Raising a lower bound with cutting planes, one fixed square at a time: one C–C π bond and two lone pairs of the cyanomethyl anion with its N–C2 bond stretched to 1.70 Å

The cyanomethyl anion (C₂H₂N⁻, SMILES N#C[CH2-], with its heavy atoms numbered from the left), with its N–C2 bond stretched from 1.18 to 1.70 Å. Bond lengths in Å: C2–C3 1.35. We keep 6 electrons in 4 atom-centred combinations of RHF/6-31G orbitals, and freeze the other 16. They are 1 = s(N), 2 = p(C2), 3 = p(C3), 4 = p(N).

Let a_p and b_p remove an up and a down electron from orbital p, and E_pq = a_p†a_q + b_p†b_q. Then H = Σ h_pq E_pq + ½ Σ (pq|rs) (E_pq E_rs − δ_qr E_ps) is defined by these rounded integrals, with h_pq = h_qp and (pq|rs) = (qp|rs) = (rs|pq). Any others are set to zero. That can drop small repulsion integrals. With that and the rounding, this H is only a model of the active space. Energies are in millihartree.
h11 = −2744, h22 = −1484, h33 = −1214, h44 = −2274, h12 = −16, h13 = −4, h14 = −3, h23 = −117, h24 = −51, h34 = −6
(11|11) = 702, (11|22) = 263, (11|33) = 159, (11|44) = 638, (22|22) = 621, (22|33) = 322, (22|44) = 284, (33|33) = 590, (33|44) = 167, (44|44) = 659
(14|14) = 125, (23|23) = 5, (24|24) = 3
(11|23) = −6, (11|24) = −9, (11|34) = 8, (22|12) = −2, (22|23) = −12, (22|24) = −12, (22|34) = 2, (33|13) = 2, (33|14) = 2, (33|23) = −11, (33|24) = −8, (33|34) = 6, (44|12) = 2, (44|23) = −7, (44|24) = −6, (44|34) = 8
(12|14) = −4, (13|14) = 2

E₀ is the lowest energy of this finite-basis H for N↑ = 3 up and N↓ = 3 down electrons. Write u_p = a_p†a_p and d_p = b_p†b_p for the occupations. ⟨H⟩ is linear in the moments, the expectation values of normal-ordered products, which make up the reduced density matrices (RDMs). As H is real, we can take the state to be real, so that a product and its adjoint have the same moment. We also average every state over exchanging up and down, so that ⟨d1⟩ = ⟨u1⟩ and so on. Minimizing ⟨H⟩ over all values of the moments that meet a chosen set of necessary conditions is a semidefinite program, and gives a lower bound (the variational 2-RDM method, or bootstrap).

The N-representability conditions that we impose are:
- Sum rules: ⟨(N↑ − 3)X⟩ = ⟨(N↓ − 3)X⟩ = 0, where X is 1, a_p†a_q or b_p†b_q.
- Box bounds: a product of occupations has a moment between 0 and 1, and any other moment is within ±0.5.
- ⟨A†A⟩ ≥ 0 for each single operator A that is a product of one or two creators or annihilators.
- The square O†O has ⟨O†O⟩ ≥ 0 for every real combination O of the operators in a chosen basis, so that their moment matrix ⟨A†B⟩ is positive semidefinite. It has a block for each way of changing N↑ and N↓, up to exchanging them: a†a (with b†b and 1), a†b, aa, ba, a†a†, a†b†, a and a†. Complete blocks give the P (pair), Q (hole pair) and G (particle–hole) conditions. With only two holes, Q alone would already be exact.

This H is small enough to diagonalize, so we do that first. To make a trial state, we take the main kets of the exact lowest state, and optimize and round their amplitudes. This trial state, which we don't normalize, gives an upper bound. In its kets, pq creates the singlet pair a_p†b_q† + a_q†b_p†, and pp creates a_p†b_p†.
ψ = 50|11 33 44⟩ + 48|11 23 44⟩ + 21|11 22 44⟩ + 18|11 24 33⟩ − 14|11 22 34⟩ + 3|11 22 33⟩
Its energy is U ≈ −7263.902, and its correlation energy, counted from the determinant of its most occupied natural orbitals, is 21. The orbitals hold 2.00, 0.81, 1.32 and 1.88 electrons, each rounded separately. By the gap we mean U minus the lower bound, and by a gain or loss a rise or fall of the lower bound. We also solve with complete blocks beforehand, and use that bound and E₀ to judge our progress and decide when to stop.

We start with the operators that come nearest to annihilating ψ, those whose ⟨A†A⟩ in ψ is under 0.7 times its average over all states with this number and spin:
Block a†a: a1†a2, a1†a3, a1†a4, u2, a4†a1, a4†a2, a4†a3, b1†b2, b1†b3, b1†b4, d2, b4†b1, b4†b2, b4†b3
Block a†b: all but a2†b1, a2†b2, a2†b3, a2†b4, a3†b1, a3†b3 and a3†b4
Block aa: a3a2, a4a2
Block ba: b2a2, b3a2, b4a2, b2a3, b3a3, b2a4
Block a†b†: all but a2†b2†, a2†b3†, a3†b2† and a3†b3†
Block a: a2
Block a†: a1†, a4†
The bound is then −7476.6.

Instead of enlarging the basis, we now add cutting planes: single conditions ⟨O†O⟩ ≥ 0, in which O has up to 4 terms with fixed coefficients. The most violated cut on a few operators is the lowest eigenvector of their moment matrix at the minimizer. We also try 1 − θ times that matrix plus θ times the trial state's, which favours an O that nearly annihilates ψ. The eigenvectors are scaled and rounded to integers.

If the square averages to −v at the minimizer and to s in ψ, then moving the minimizer a fraction v/(v + s) of the way to ψ satisfies the cut. So its gain has the ceiling gap × v/(v + s). At each step we search all the operators, in the basis or not, for small sets that give a violated cut, and shortlist up to ten by cheap estimates that use ψ. We make their cuts for θ = 0, 0.5, 0.8 and 0.95, and discard any that the minimizer satisfies. We try the rest by solving again, and keep the best. Those that we show or work through are picked afterwards: the winner, and a random sample that favours cuts from the same set. Choices are made before rounding, and ties or very near ties are broken arbitrarily. Gains, losses and computed bounds follow from the rounded gaps, so a very small gain or loss shows as zero. Moments, matrix entries, weights and other diagnostics are each rounded from unrounded values, so they can disagree in the last digits, or show as zero when small. Numbers are computed in floating point unless they are called proved. Proved bounds are rounded outwards, and the windows between them come from the printed numbers, as do percentages. By the minimizer we mean the optimal moments, taken near their analytic centre if they aren't unique.

The dual solution is a certificate: it writes ⟨H⟩ as the bound plus nonnegative terms, such as weighted squares. A term's slack is its value in ψ, so the slacks add up to the gap and show where the bound, or ψ, falls short. In a tight certificate, an operator's square can therefore have a large weight only if the operator nearly annihilates ψ. A certificate's split into squares isn't unique, so squares that we quote in different places can come from different splits.

Step 1. The gap is 212.7. We try 19 cuts, and show 7.
Slack in each block or other part of the certificate, leaving out any that rounds to zero: box bounds 172, single operators 15, a†b 1, aa 1, ba 23, a†b† 1.
Terms with most slack, taking at most one from each block: 287(0.5 − ⟨u3a2†a4⟩) has 89; 178(0.5 − ⟨d4a2†a3⟩) has 18.
The minimizer has ⟨u3a2†a4⟩ = 0.5 (0.19 in ψ; coefficient −32 in ⟨H⟩, counting every term with this moment). For A = a4†a3 and B = a2†a3,
⟨A†A⟩ = ⟨u3⟩ − ⟨u3u4⟩ = 0.12
⟨A†B⟩ = −⟨u3a2†a4⟩ = −0.5, ⟨B†B⟩ = ⟨u3⟩ − ⟨u2u3⟩ = 0.47
In ψ, these entries are 0.0615; −0.189, 0.596.
θ | O | ⟨O†O⟩ | in ψ | ceiling | gain
0 | 3A + 2B | −3.0 | 0.67 | 174 | 82.3
0.5 | 2A + B | −1.1 | 0.09 | 197 | 79.2
0.8 | 5A + 2B | −5.1 | 0.14 | 207 | 61.1
0.95 | 3A + B | −1.5 | 0.02 | 210 | 45.4
0.8 | 3 a4†a2 − u3 | −1.3 | 0.08 | 200 | 35.5
0.5 | 2 b4†b3 + b2†b3 | −1.1 | 0.09 | 197 | 79.2
0 | 3 a3a2 + 2 a4a3 | −3.0 | 0.67 | 174 | 82.3
We keep the square of 3 a4†a3 + 2 a2†a3. The operator a2†a3 + 3.1 a4†a3 puts an electron into the combination of orbitals φ2 + 3.1φ4 (where φ_p is orbital p), which already holds 1.00 up electrons. So its square averages to only 0.015 in ψ, against 0.60 for a2†a3 alone.

Step 2. The gap is 130.4. We try 16 cuts, and show 7.
Terms with most slack: 296(0.5 − ⟨u1a2†a3⟩) has 22; the square of a4†a3 + 0.67 a2†a3 with weight 261 has 19; the square of a3†b3† with weight 356 has 18.
The minimizer has ⟨a1†a2⟩ = 0.5 (0.00 in ψ; coefficient −64 in ⟨H⟩) and ⟨u2⟩ = 0.51 (0.40 in ψ). For A = a2†b1† and B = a2†b2†,
⟨A†A⟩ = 1 − ⟨u1⟩ − ⟨u2⟩ + ⟨u1d2⟩ = 0
⟨A†B⟩ = −⟨a1†a2⟩ + ⟨d2a1†a2⟩ = −0.50, ⟨B†B⟩ = 1 − 2⟨u2⟩ + ⟨u2d2⟩ = 0
In ψ, these entries are 0; 0, 0.29.
θ | O | ⟨O†O⟩ | in ψ | ceiling | gain
0 | A + B | −1.0 | 0.29 | 101 | 23.4
0.8 | 2A + B | −2.0 | 0.29 | 114 | 23.4
0.95 | 8A + B | −8.0 | 0.29 | 126 | 23.4
0 | a1†b4 + a2†b4 + a3†b4 | −1.5 | 0.09 | 123 | 28.5
0.5 | a1†b2† + a2†b1† + a2†b2† | −2.0 | 0.29 | 114 | 23.4
0 | a1†b2† + a2†b2† | −1.0 | 0.29 | 101 | 23.4
0.8 | a1†b2† + a2†b2† + a3†b2† | −1.7 | <0.01 | 130 | 30.2
We keep the square of a1†b2† + a2†b2† + a3†b2†. The operator a3†b2† + 0.7 a2†b2† puts an electron into the bonding combination of p(C3) and p(C2), φ3 + 0.7φ2, which already holds 0.97 up electrons. So its square averages to only 0.020 in ψ, against 0.27 for a3†b2† alone.

Step 3. The gap is 100.2. We try 20 cuts, and show 6.
Slack by part: box bounds 43, single operators 26, a†a 2, cuts 19, aa 1, ba 7, a†b† 2.
The minimizer has ⟨u2⟩ = 0.52 (0.40 in ψ). For A = a2†b2† and B = a2†b3†,
⟨A†A⟩ = 1 − 2⟨u2⟩ + ⟨u2d2⟩ = 0
⟨A†B⟩ = −⟨a2†a3⟩ + ⟨d2a2†a3⟩ = −0.35, ⟨B†B⟩ = 1 − ⟨u2⟩ − ⟨u3⟩ + ⟨u2d3⟩ = 0.353
In ψ, these entries are 0.2908; −0.2791, 0.268.
θ | O | ⟨O†O⟩ | in ψ | ceiling | gain
0 | 2A + B | −1.0 | 0.31 | 76 | 8.6
0.5 | 3A + 2B | −2.8 | 0.34 | 89 | 11.6
0.8 | A + B | −0.35 | <0.001 | 100 | 11.2
0 | 3 a2†b3 + 2 a3†b3 | −1.6 | 0.42 | 79 | 9.3
0.5 | 3 a2†b2† + 2 a3†b2† | −2.8 | 0.34 | 89 | 11.6
0 | a2† + a3† | −0.15 | 0.087 | 63 | 18.1
We keep the square of a2† + a3†. The operator a3† + 0.7 a2† puts an electron into the bonding combination of p(C3) and p(C2), φ3 + 0.7φ2, which already holds 0.97 up electrons. So its square averages to only 0.038 in ψ, against 0.34 for a3† alone.

Step 4. The gap is 82.1. We try 10 cuts, and show 5.
Terms with most slack: the square of a4†a3 + 0.67 a2†a3 with weight 261 has 19; the square of a2† + a3† with weight 222 has 19; the square of a3†b3† with weight 338 has 17.
The minimizer has ⟨u4d4⟩ = 0.92 (0.88 in ψ) and ⟨d4a2†a4⟩ = 0.23 (0.18 in ψ; coefficient −24 in ⟨H⟩). For A = a4†b4 and B = a2†b4,
⟨A†A⟩ = ⟨u4⟩ − ⟨u4d4⟩ = 0.0417
⟨A†B⟩ = −⟨d4a2†a4⟩ = −0.227, ⟨B†B⟩ = ⟨u4⟩ − ⟨u2d4⟩ = 0.57
In ψ, these entries are 0.0605; −0.183, 0.559.
θ | O | ⟨O†O⟩ | in ψ | ceiling | gain
0 | 3A + B | −0.42 | 0.006 | 81 | 12.4
0 | 3 a4†a3 + a2†a3 | −0.40 | 0.015 | 79 | 9.7
0.8 | 5 a3†b3† − 2 a2†b2† | −1.4 | <0.01 | 82 | 8.8
0.5 | 2 a4†b4† + a2†b2† | −1.8 | 0.36 | 68 | 2.6
0.95 | 3 a4† + a2† | −0.40 | 0.015 | 79 | 9.8
We keep the square of 3 a4†b4 + a2†b4. The operator a2†b4 + 3.1 a4†b4 puts an electron into the combination of orbitals φ2 + 3.1φ4, which already holds 1.00 up electrons. So its square averages to only 0.0064 in ψ, against 0.56 for a2†b4 alone.

Step 5. The gap is 69.7. We try 20 cuts, and show 8.
Slack by part: box bounds 3, single operators 32, a†a 2, cuts 23, a†b 1, ba 8, a†b† 1.
The minimizer has ⟨u2⟩ = 0.53 (0.40 in ψ) and ⟨u3d3⟩ = 0.12 (0.37 in ψ). For A = a2†b2† and B = a3†b3†,
⟨A†A⟩ = 1 − 2⟨u2⟩ + ⟨u2d2⟩ = 0
⟨A†B⟩ = ⟨a2†b2†b3a3⟩ = 0.0869, ⟨B†B⟩ = 1 − 2⟨u3⟩ + ⟨u3d3⟩ = 0
In ψ, these entries are 0.2908; 0.12212, 0.05129.
θ | O | ⟨O†O⟩ | in ψ | ceiling | gain
0 | A − B | −0.17 | 0.10 | 44 | 8.3
0.5 | 2B − A | −0.35 | 0.007 | 68 | 9.9
0.95 | 7B − 3A | −3.6 | <0.01 | 70 | 10.2
0.5 | 3 a2†b3 − 2 a2†b2 | −0.87 | 0.83 | 36 | 5.6
0.95 | 3 a3†b4 − 3 a4†b2 + 2 a2†b4 | −6.2 | 0.47 | 65 | 0.0
0 | 2 a2†b2† + a2†b3† | −0.68 | 0.31 | 48 | 9.2
0 | 2 a2†b2† + a3†b2† | −0.68 | 0.31 | 48 | 9.2
0.8 | 3 a4†b4† + a2†b2† | −3.0 | 0.40 | 62 | 3.0
We keep the square of 7 a3†b3† − 3 a2†b2†. To see why a3†b3† and a2†b2† go together, note that a3†b3†|11 22 44⟩ = a2†b2†|11 33 44⟩. These kets have amplitudes 21 and 50 in ψ, so they cancel in a3†b3† − 0.42 a2†b2†. Its square averages to 0 in ψ, against 0.051 for a3†b3† alone.

Step 6. The gap is 59.5. We try 22 cuts, and show 5.
Terms with most slack: the square of a2† + a3† with weight 235 has 20; the square of a3†b3† with weight 230 has 12; the square of b2a2 + 0.65 b3a3 − 0.31 b3a2 − 0.31 b2a3 + … with weight 122 has 12.
The minimizer has ⟨u2⟩ = 0.51 (0.40 in ψ) and ⟨a2†b2†b3a3⟩ = 0.01 (0.12 in ψ; coefficient 10 in ⟨H⟩). For A = a2†b2†, B = a3†b2† and C = a3†b3†,
⟨A†A⟩ = 1 − 2⟨u2⟩ + ⟨u2d2⟩ = 0.05
⟨A†B⟩ = −⟨a2†a3⟩ + ⟨d2a2†a3⟩ = −0.316, ⟨B†B⟩ = 1 − ⟨u2⟩ − ⟨u3⟩ + ⟨u2d3⟩ = 0.35
⟨A†C⟩ = ⟨a2†b2†b3a3⟩ = 0.01, ⟨B†C⟩ = −⟨a2†a3⟩ + ⟨d3a2†a3⟩ = −0.177, ⟨C†C⟩ = 1 − 2⟨u3⟩ + ⟨u3d3⟩ = 0
In ψ, these entries are 0.291; −0.279, 0.268; 0.122, −0.1172, 0.051.
θ | O | ⟨O†O⟩ | in ψ | ceiling | gain
0 | A + B + C | −0.57 | 0.062 | 54 | 23.6
0.8 | 4B + 3A + 3C | −5.6 | 0.05 | 59 | 46.4
0.95 | 3B + 2A + 2C | −2.5 | <0.01 | 60 | 50.8
0 | 3 b4†b2 + 2 a2†a4 − d3 | −4.6 | 2.2 | 40 | 2.2
0 | a2†b4 + a3†b4 | −0.23 | 0.085 | 43 | 18.5
We keep the square of 3 a3†b2† + 2 a2†b2† + 2 a3†b3†. The operator a2†b2† + 1.3 a3†b2† puts an electron into the bonding combination of p(C2) and p(C3), φ2 + 1.3φ3, which already holds 0.97 up electrons. So its square averages to only 0.018 in ψ, against 0.29 for a2†b2† alone.

Step 7. The gap is 8.65. We try 24 cuts, and show 8.
The minimizer has ⟨a2†b2†b4a4⟩ = −0.5 (0.02 in ψ; coefficient 6 in ⟨H⟩). For A = b4†b2, B = a2†a4 and C = d3,
⟨A†A⟩ = ⟨u2⟩ − ⟨u2u4⟩ = 0.11
⟨A†B⟩ = ⟨a2†b2†b4a4⟩ = −0.5, ⟨B†B⟩ = ⟨u4⟩ − ⟨u2u4⟩ = 0.467
⟨A†C⟩ = ⟨u3a2†a4⟩ = 0.238, ⟨B†C⟩ = ⟨d3a2†a4⟩ = 0.193, ⟨C†C⟩ = ⟨u3⟩ = 0.58
In ψ, these entries are 0.0615; 0.0174, 0.596; 0.1891, 0.111, 0.658.
θ | O | ⟨O†O⟩ | in ψ | ceiling | gain
0 | 3A + 2B − C | −4.8 | 2.2 | 5.9 | 2.38
0.5 | 2A + B − C | −1.9 | 0.59 | 6.6 | 2.77
0.8 | 5A − 2C + B | −5.0 | 0.71 | 7.6 | 3.00
0.95 | 10A − 3C + B | −8.8 | 1.0 | 7.8 | 2.62
0.8 | 4 b4†b2 + a2†a4 | −1.8 | 1.7 | 4.4 | 1.29
0.95 | 8 a4†a2 − 2 u4 + b2†b4 | −5.5 | 1.8 | 6.5 | 2.05
0.5 | 2 a4†a2 + b2†b4 | −1.1 | 0.91 | 4.7 | 1.61
0.95 | 18 a4†b4† + a2†b2† | −18 | 1.3 | 8.1 | 2.92
We keep the square of 5 b4†b2 − 2 d3 + a2†a4. Note that b4†b2|11 24 33⟩ = d3|11 33 44⟩. These kets have amplitudes 18 and 50 in ψ, so they cancel in b4†b2 − 0.36 d3. Its square averages to 0.011 in ψ, against 0.062 for b4†b2 alone.

Step 8. The gap is 5.65. We try 23 cuts, and show 7.
Slack by part: a†a 1.3, cuts 2.2, aa 0.5, ba 1.7.
Terms with most slack: the square of b2a2 + 0.51 b3a3 − 0.38 b3a2 − 0.38 b2a3 + … with weight 69 has 1.6; the square of a4†a3 + 0.67 a2†a3 with weight 19 has 1.4.
The minimizer has ⟨u2⟩ = 0.54 (0.40 in ψ). For A = a2†b2†, B = a2†b4† and C = a1†b2†,
⟨A†A⟩ = 1 − 2⟨u2⟩ + ⟨u2d2⟩ = 0.064
⟨A†B⟩ = −⟨a2†a4⟩ + ⟨d2a2†a4⟩ = −0.176, ⟨B†B⟩ = 1 − ⟨u2⟩ − ⟨u4⟩ + ⟨u2d4⟩ = 0.064
⟨A†C⟩ = −⟨a1†a2⟩ + ⟨d2a1†a2⟩ = −0.08, ⟨B†C⟩ = ⟨a1†b2†b4a2⟩ = 0.00, ⟨C†C⟩ = 1 − ⟨u1⟩ − ⟨u2⟩ + ⟨u1d2⟩ = 0.00
In ψ, these entries are 0.291; −0.105, 0.038; 0, 0, 0.
θ | O | ⟨O†O⟩ | in ψ | ceiling | gain
0 | 2A + 2B + C | −1.2 | 0.48 | 4.0 | 1.34
0.5 | 3B + 2C + 2A | −1.9 | 0.25 | 5.0 | 1.96
0.8 | 2B + C + A | −0.54 | 0.023 | 5.4 | 2.37
0.95 | 5B + 2C + 2A | −2.3 | 0.01 | 5.6 | 2.06
0.8 | 11 a4†a1 + 4 a2†a1 | −0.16 | 0.35 | 1.77 | 0.11
0 | 2 b4†b1 + b2†b1 | −0.046 | 0.086 | 1.97 | 0.49
0.95 | 4 a2†b4† + 4 a4†b2† + 3 a2†b2† | −4.8 | <0.01 | 5.7 | 1.77
We keep the square of 2 a2†b4† + a1†b2† + a2†b2†. Note that a2†b4†|11 24 33⟩ = −a2†b2†|11 33 44⟩. These kets have amplitudes 18 and 50 in ψ, so they cancel in a2†b4† + 0.36 a2†b2†. Its square averages to 0 in ψ, against 0.038 for a2†b4† alone.

Step 9. The gap is 3.28. We try 17 cuts, and show 7.
Slack by part: a†a 0.77, cuts 1.07, a†b 0.24, aa 0.09, ba 1.04, a†b† 0.07.
The minimizer has ⟨a3†a4⟩ = −0.159 (−0.140 in ψ; coefficient −24 in ⟨H⟩) and ⟨a2†a4⟩ = 0.202 (0.189 in ψ; coefficient −204 in ⟨H⟩). For A = a4†, B = a3† and C = a2†,
⟨A†A⟩ = 1 − ⟨u4⟩ = 0.07248
⟨A†B⟩ = −⟨a3†a4⟩ = 0.15856, ⟨B†B⟩ = 1 − ⟨u3⟩ = 0.3464
⟨A†C⟩ = −⟨a2†a4⟩ = −0.20194, ⟨B†C⟩ = −⟨a2†a3⟩ = −0.3901, ⟨C†C⟩ = 1 − ⟨u2⟩ = 0.581
In ψ, these entries are 0.0615; 0.1396, 0.342; −0.1891, −0.426, 0.596.
θ | O | ⟨O†O⟩ | in ψ | ceiling | gain
0 | 7A − 2B + C | −0.19 | 0.13 | 1.95 | 0.22
0.5 | 5A + C − B | −0.085 | 0.041 | 2.21 | 0.32
0.8 | 14A + 3C − 2B | −0.34 | 0.20 | 2.07 | 0.16
0.5 | 10 a4†b4† + a2†b2† | −0.75 | 0.74 | 1.65 | 0.22
0.5 | 5 a2†b4† − 2 a2†b3† | −0.16 | 0.004 | 3.2 | 0.29
0 | 3 a3†b3† + 2 a2†b4† | −0.15 | 0.085 | 2.09 | 0.28
0.5 | a3†b3† + a4†b2† | −0.018 | 0.0010 | 3.1 | 0.24
We keep the square of 5 a4† + a2† − a3†. Note that a4†|11 24 33⟩ = a3†|11 23 44⟩. These kets have amplitudes 18 and 48 in ψ, so they cancel in a4† − 0.38 a3†. Its square averages to 0.0048 in ψ, against 0.062 for a4† alone.

Step 10. The gap is 2.958. We try 13 cuts, and show 7.
Terms with most slack: the square of b2a2 + 0.4 b3a3 − 0.35 b3a2 − 0.35 b2a3 + … with weight 59 has 0.8; the square of b4†b2 − 0.4 d3 + 0.2 a2†a4 with weight 15 has 0.43; the square of a1†a4 − b1†b4 + 0.44 a4†a3 − 0.44 b4†b3 + … with weight 88 has 0.36.
The minimizer has ⟨a2†b2†b4a4⟩ = −0.06 (0.02 in ψ; coefficient 6 in ⟨H⟩). For A = a4†b4, B = a4†b2 and C = a2†b4,
⟨A†A⟩ = ⟨u4⟩ − ⟨u4d4⟩ = 0.06085
⟨A†B⟩ = ⟨a2†a4⟩ − ⟨d4a2†a4⟩ = 0.0041, ⟨B†B⟩ = ⟨u2⟩ − ⟨u2d4⟩ = 0.0236
⟨A†C⟩ = −⟨d4a2†a4⟩ = −0.1827, ⟨B†C⟩ = −⟨a2†b2†b4a4⟩ = 0.0583, ⟨C†C⟩ = ⟨u4⟩ − ⟨u2d4⟩ = 0.5487
In ψ, these entries are 0.06048; 0.0063, 0.024; −0.18283, −0.0174, 0.5587.
θ | O | ⟨O†O⟩ | in ψ | ceiling | gain
0 | 5A − 4B + 2C | −0.66 | 0.50 | 1.68 | 0.245
0.5 | 3A + C − B | −0.12 | 0.027 | 2.41 | 0.350
0.8 | 6A + 2C − B | −0.26 | 0.042 | 2.55 | 0.387
0.95 | 12A + 4C − B | −0.54 | 0.11 | 2.46 | 0.405
0 | a1†a2† + a2†a3† | −0.033 | 0 | 3.0 | 0.280
0.5 | a1†a4† + a3†a4† | −0.033 | 0 | 3.0 | 0.280
0 | 4 a4†b4† + a2†b2† | −0.21 | 0.45 | 0.94 | 0.156
We keep the square of 12 a4†b4 + 4 a2†b4 − a4†b2. Note that a4†b4|11 24 33⟩ = −a2†b4|11 33 44⟩. These kets have amplitudes 18 and 50 in ψ, so they cancel in a4†b4 + 0.36 a2†b4. Its square averages to 0.0013 in ψ, against 0.060 for a4†b4 alone.

Step 11. The gap is 2.553. We try 13 cuts, and show 9.
The minimizer has ⟨a1†a3⟩ = −0.021 (0.000 in ψ; coefficient −16 in ⟨H⟩). For A = a1†, B = a4† and C = a3†,
⟨A†A⟩ = 1 − ⟨u1⟩ = 0.0001
⟨A†B⟩ = −⟨a1†a4⟩ = 0.00166, ⟨B†B⟩ = 1 − ⟨u4⟩ = 0.0626
⟨A†C⟩ = −⟨a1†a3⟩ = 0.0215, ⟨B†C⟩ = −⟨a3†a4⟩ = 0.142, ⟨C†C⟩ = 1 − ⟨u3⟩ = 0.353
In ψ, these entries are 0; 0, 0.062; 0, 0.140, 0.342.
θ | O | ⟨O†O⟩ | in ψ | ceiling | gain
0 | 3A + 2B − C | −0.073 | 0.030 | 1.81 | 0.184
0.5 | 4A + 2B − C | −0.11 | 0.030 | 2.01 | 0.211
0.8 | 8A + 2B − C | −0.25 | 0.030 | 2.28 | 0.248
0.95 | 27A + 2B − C | −0.87 | 0.030 | 2.47 | 0.245
0 | a1†a2† + a2†a3† | −0.033 | 0 | 2.55 | 0.273
0.5 | a1†a4† + a3†a4† | −0.033 | 0 | 2.55 | 0.273
0.8 | 40 a1†b2† − a3†b2† | −1.2 | 0.27 | 2.08 | 0.267
0.8 | 40 a2†b1† − a2†b3† | −1.2 | 0.27 | 2.08 | 0.267
0.5 | a2†b3† − a3†b2† − a3†b4† + a4†b3† | −0.35 | 0 | 2.55 | 0.000
We keep the square of a1†a2† + a2†a3†.

Steps 12 to 22, showing only what we keep:
step | gap | θ | O | ⟨O†O⟩ | in ψ | ceiling | gain
12 | 2.280 | 0 | a1†a3† − a2†a3† | −0.037 | 0 | 2.28 | 0.084
13 | 2.196 | 0.5 | 3 b3a2 − 3 b3a3 − b3a4 | −0.13 | 0.039 | 1.69 | 0.078
14 | 2.118 | 0.95 | 10 a4†a2 − 4 a3†a2 + 4 b4†b2 − d4 | −2.2 | 0.18 | 1.96 | 0.201
15 | 1.917 | 0 | a2†b3† − a3†b2† | −0.021 | 0 | 1.92 | 0.108
16 | 1.809 | 0.8 | a2†b2† + a2†b3† | −0.0077 | 0.00047 | 1.70 | 0.124
17 | 1.685 | 0.8 | 7 a3†b3† + 3 a2†b3† | −0.072 | 0.0010 | 1.66 | 0.329
18 | 1.356 | 0.95 | 8 a2†b4† − 3 a2†b3† | −0.35 | 0 | 1.36 | 0.325
19 | 1.031 | 0.95 | 21 a2†b3† + 20 a2†b2† | −1.1 | 0.01 | 1.02 | 0.098
20 | 0.933 | 0 | 7 a2†b4† + 6 a3†b3† | −0.13 | 0 | 0.93 | 0.045
21 | 0.888 | 0.8 | 39 a1† + 8 a4† + 2 a2† − a3† | −0.35 | 0.083 | 0.72 | 0.020
22 | 0.868 | 0.8 | 8 a4†b2† − 3 a2†b3† | −0.22 | 0 | 0.87 | 0.021

With 22 cuts, the bound is −7264.749 and the gap is 0.847. We stop here to keep the program small. These are the cuts' weights in the final certificate, and what each is now worth:
step | gain when added | weight now | loss if removed now
1 | 82.3 | 0 | 0.000
2 | 30.2 | 11 | 0.492
3 | 18.1 | 0 | 0.000
4 | 12.4 | 45 | 5.65
5 | 10.2 | 1.9 | 0.106
6 | 50.8 | 8.6 | 0.053
7 | 3.00 | 0 | 0.000
8 | 2.37 | 0 | 0.000
9 | 0.32 | 0 | 0.000
10 | 0.405 | 0.75 | 0.413
11 | 0.273 | 0.80 | 0.000
12 | 0.084 | 4.4 | 0.095
13 | 0.078 | 0 | 0.000
14 | 0.201 | 0 | 0.000
15 | 0.108 | 0 | 0.000
16 | 0.124 | 170 | 0.808
17 | 0.329 | 11 | 0.624
18 | 0.325 | 1.9 | 0.270
19 | 0.098 | 0.16 | 0.129
20 | 0.045 | 0.57 | 0.068
21 | 0.020 | 0.17 | 0.041
22 | 0.021 | 0.12 | 0.021
Putting the cuts' terms into the basis instead (16 more operators), so that the solver can choose the coefficients, leaves a gap of 0.236.

Completing every block, which gives all of P, Q and G, would leave a gap of 0.236. Adding the T1 and T2 conditions as well, ⟨O†O + OO†⟩ ≥ 0 for every cubic O, would leave 0.236.

The sum-of-squares certificate for the conditions that we chose, rounded to rational numbers and verified in exact arithmetic, proves E₀ ≥ −7264.749.

With the trial state, we have proved −7264.749 ≤ E₀ ≤ −7263.901, a window of 0.848, or 4.0% of ψ's correlation energy. Our earlier diagonalization gave E₀ ≈ −7264.138, so the lower bound is off by 0.611 and the upper by 0.237.